LiHe⁴⁺ at a bond length of 15, lowest δ state: a lower bound from the local energy, built term by term

An electron moves around two fixed nuclei on the z axis: A, of charge 3, at z = −7.5, and B, of charge 2, at z = 7.5. Its distances are a from A and b from B. E is the lowest level with angular momentum 2 about the z axis. In atomic units, without the constant Coulomb energy between A and B,
  H = −∇²/2 + V, with V = −3/a − 2/b.
A large variational calculation gives E ≈ −0.631622 (computed), and the continuum for this symmetry starts at 0. The task is to prove a lower bound without a basis set.

Use the prolate spheroidal coordinates λ = (a + b)/15 and μ = (a − b)/15, and let p = λ² − μ², so that λ ≥ 1, −1 ≤ μ ≤ 1 and V = 2μ/(15p) − 2λ/(3p). The lowest state is unique and has no nodes beyond those that its symmetry forces, so it is χ times a function of λ and μ, where χ = (x + iy)². As ∇²χ = 0, ∇²(χf) = χΔf, where Δf = ∇²f + 2∇χ·∇f/χ. Then
  |∇λ|² = 4(λ² − 1)/(225p), |∇μ|² = 4(1 − μ²)/(225p), ∇λ·∇μ = 0, Δλ = 8λ/(75p), Δμ = −8μ/(75p).

The local energy of φ = χ exp(−S) is
  W = Hφ/φ = V + ΔS/2 − |∇S|²/2.
For any state ψ of this form, integration by parts gives ⟨ψ|H − W|ψ⟩ = ∫|∇ψ − ψ∇φ/φ|²/2 ≥ 0, so E ≥ inf W (Barta's inequality). Here S must be finite inside the region. It may have cusps, but no kink across a surface, which would add a delta function to W. W is concave in the coefficients of S, so optimizing them is a convex problem with one constraint for each configuration, and only a few constraints are active. Adding a multiple of f to S changes W at the rate Δf/2 − ∇S·∇f. It can raise the best bound by at most its coefficient times the sum of these rates, weighted by the active constraints' Lagrange multipliers. Limits are for ε → 0⁺. Where W diverges, the constraint is that its leading coefficient is not negative, and the rates are those of that coefficient. The rates use the printed coefficients. Multipliers and optimized values are only computed. The multipliers add up to 1, apart from those where W diverges, and negligible ones are left out. “Proved” means that W ≥ the bound, with its denominators cleared, was verified rigorously for all configurations by Bernstein subdivision. Proved bounds are rounded down, and the gaps and their percentages come from the bounds and E as printed.

Start with S = αλ + βμ, for which
  W = −2α²(λ² − 1)/(225p) − 2β²(1 − μ²)/(225p) + 2(2α − 25)λ/(75p) + 2(5 − 2β)μ/(75p).
With β = 2.5 and α = 12.5, E ≥ −1.39 is proved, which leaves a gap of 0.76 to the computed E.
At the optimum, the active constraints are:
  (1) λ = 1.5, μ = 1 (on the axis, 3.8 from B): W = −2α²/225 + 8α/125 − 16β/375 − 52/75, multiplier 1
  (2) λ = 1, μ = ε − 1 (at A): εW → 2α/75 + 2β/75 − 2/5, multiplier 3.8
  (3) λ = 1 + ε, μ = 1 (at B): εW → 2α/75 − 2β/75 − 4/15, multiplier 2.2
Constraint (1) lies on μ = 1, where
  W = −2α²/225 + 2(5 − 2β)/(75(λ² − 1)) + 2(2α − 25)λ/(75(λ² − 1)).

Each new term comes from a scan of simple ones, with constants sized from the variational wave function. Every candidate in turn is added, with all the coefficients roughly optimized, and one is picked by how much of the gap it closes, with a penalty for a long Δf. The other candidates shown are sampled afterwards, favouring those that gain, but leaving out any that beat it or nearly tie. Pairs of the candidates shown are tried too, though some may be skipped. A pair is kept only if it looks clearly better than those tried that include the term picked and have no tiny coefficient. The search also tries dropping a term that it added earlier, or changing any constant in it. These tries are reported only when they are adopted.

Round 1. About 40 candidates are tried for a term γf, including these:
  f = μ⁴, Δf = 16(μ² − 3μ⁴)/(75p).
  f = μ⁵, Δf = 8(2μ³ − 5μ⁵)/(45p).
  f = 1/(1.5 + μ), Δf = (24μ/(1.5 + μ)² + 8(1 − μ²)/(1.5 + μ)³)/(225p).
  f = μ²/(2 + μ²), Δf = (8(1 − 7μ²)/(2 + μ²) + 8(11μ⁴ − 5μ²)/(2 + μ²)² + 32(μ⁴ − μ⁶)/(2 + μ²)³)/(225p).
  f = 1/(1.5 − μ), Δf = (8(1 − μ²)/(1.5 − μ)³ − 24μ/(1.5 − μ)²)/(225p).
With all the coefficients optimized again:
  f | rates at (1), (2), (3) | weighted sum | best γ | bound
  μ⁴ | −0.17, −0.11, −0.11 | −0.83 | −1.5 | −0.675
  μ⁵ | −0.213, 0.133, −0.133 | −0.0002 | no gain (meaning under about 1% of what is left to gain)
  1/(1.5 + μ) | 0.0068, −0.11, 0.0043 | −0.40 | −3.9 | −0.733
  μ²/(2 + μ²) | −0.019, −0.012, −0.012 | −0.091 | −11 | −0.645
  1/(1.5 − μ) | −0.17, 0.0043, −0.11 | −0.40 | −4.1 | −0.634
Keep 1/(1.5 − μ), so that S = αλ + βμ + γ/(1.5 − μ).
With γ = −4.1, β = 8.037 and α = 7.7, E ≥ −0.63357 is proved, which leaves a gap of 0.0019.
At the optimum, the active constraints are:
  (1) λ = 1.213, μ = −0.74 (3.5 from A): multiplier 0.85
  (2) λ = 1.21, μ = −1 (on the axis, 1.6 from A): multiplier 0.15
Constraint (2) lies on μ = −1, where
  W = −2α²/225 + 2(50β + 8γ − 125)/(1875(λ² − 1)) + 2(2α − 25)λ/(75(λ² − 1)).

Round 2. About 30 candidates are tried for a term δf, including these:
  f = ln(1 + λ + μ), Δf = (24(λ − μ)/(1 + λ + μ) + 4(μ² − λ²)/(1 + λ + μ)²)/(225p).
  f = λμ², Δf = 8(λ − 4λμ²)/(225p).
  f = ln(0.5 + λ), Δf = (24λ/(0.5 + λ) − 4(λ² − 1)/(0.5 + λ)²)/(225p).
  f = 1/λ, Δf = −8(1/λ³ + 2/λ)/(225p).
The rates are left out, because not all their weighted sums are reliable.
With all the coefficients optimized again:
  f | best δ | bound
  ln(1 + λ + μ) | −0.13 | −0.63337
  λμ² | no gain
  ln(0.5 + λ) | −1.0 | −0.63173
  1/λ | 0.27 | −0.63203
Keep ln(0.5 + λ), so that S = αλ + βμ + γ/(1.5 − μ) + δ ln(0.5 + λ).
With δ = −1.02, γ = −4.1, β = 8.0259 and α = 8.3102, E ≥ −0.631732 is proved, which leaves a gap of 0.00011.
At the optimum, the active constraints are:
  (1) λ = 1.272, μ = −0.74 (4.0 from A): multiplier 0.67
  (2) λ = 1.27, μ = −1 (on the axis, 2.0 from A): multiplier 0.19
  (3) λ = 1, μ = −0.74 (between A and B, 2.0 from A): multiplier 0.14
Constraint (3) lies on λ = 1, where
  W = 2(6α + 4δ − 75)/(225(1 − μ²)) + 2(5 − 2β)μ/(75(1 − μ²)) − 16γμ/(75(1 − μ²)(3 − 2μ)²) + 32γ/(225(3 − 2μ)³) − 2(β + 4γ/(3 − 2μ)²)²/225.

Round 3. About 20 candidates are tried for a term ηf, including these:
  f = μ⁵.
  f = ln(1.3 − μ²), Δf = (8(7μ² − 1)/(1.3 − μ²) + 16(μ⁴ − μ²)/(1.3 − μ²)²)/(225p).
  f = μ/λ, Δf = −8(μ/λ³ + 5μ/λ)/(225p).
  f = λμ².
One more from the sample is left out, because its weighted sum of rates is unreliable.
With all the coefficients optimized again:
  f | rates at (1), (2), (3) | weighted sum | best η | bound
  μ⁵ | −0.056, 0.44, −0.13 | 0.028 | 0.0016 | −0.631684
  ln(1.3 − μ²) | −0.059, 0.58, −0.14 | 0.051 | 0.0017 | −0.631685
  μ/λ | −0.0246, 0.0431, 0.0463 | −0.0018 | no gain
  λμ² | 0.0333, −0.248, 0.143 | −0.0048 | no gain
Keep μ⁵, so that S = αλ + βμ + γ/(1.5 − μ) + δ ln(0.5 + λ) + ημ⁵.
With η = 0.0016, δ = −1.02, γ = −3.931, β = 7.9913 and α = 8.3098, E ≥ −0.631686 is proved, which leaves a gap of 0.000064.

In all, S = 8.3098λ + 7.9913μ − 3.931/(1.5 − μ) − 1.02 ln(0.5 + λ) + 0.0016μ⁵
gives E ≥ −0.631686. The gap is 0.0084% of the first one, and 0.010% of the binding energy. Optimized, all the terms give −0.631684, and leaving out one that was added earlier would give:
  without 1/(1.5 − μ): −1.39
  without ln(0.5 + λ): −0.63348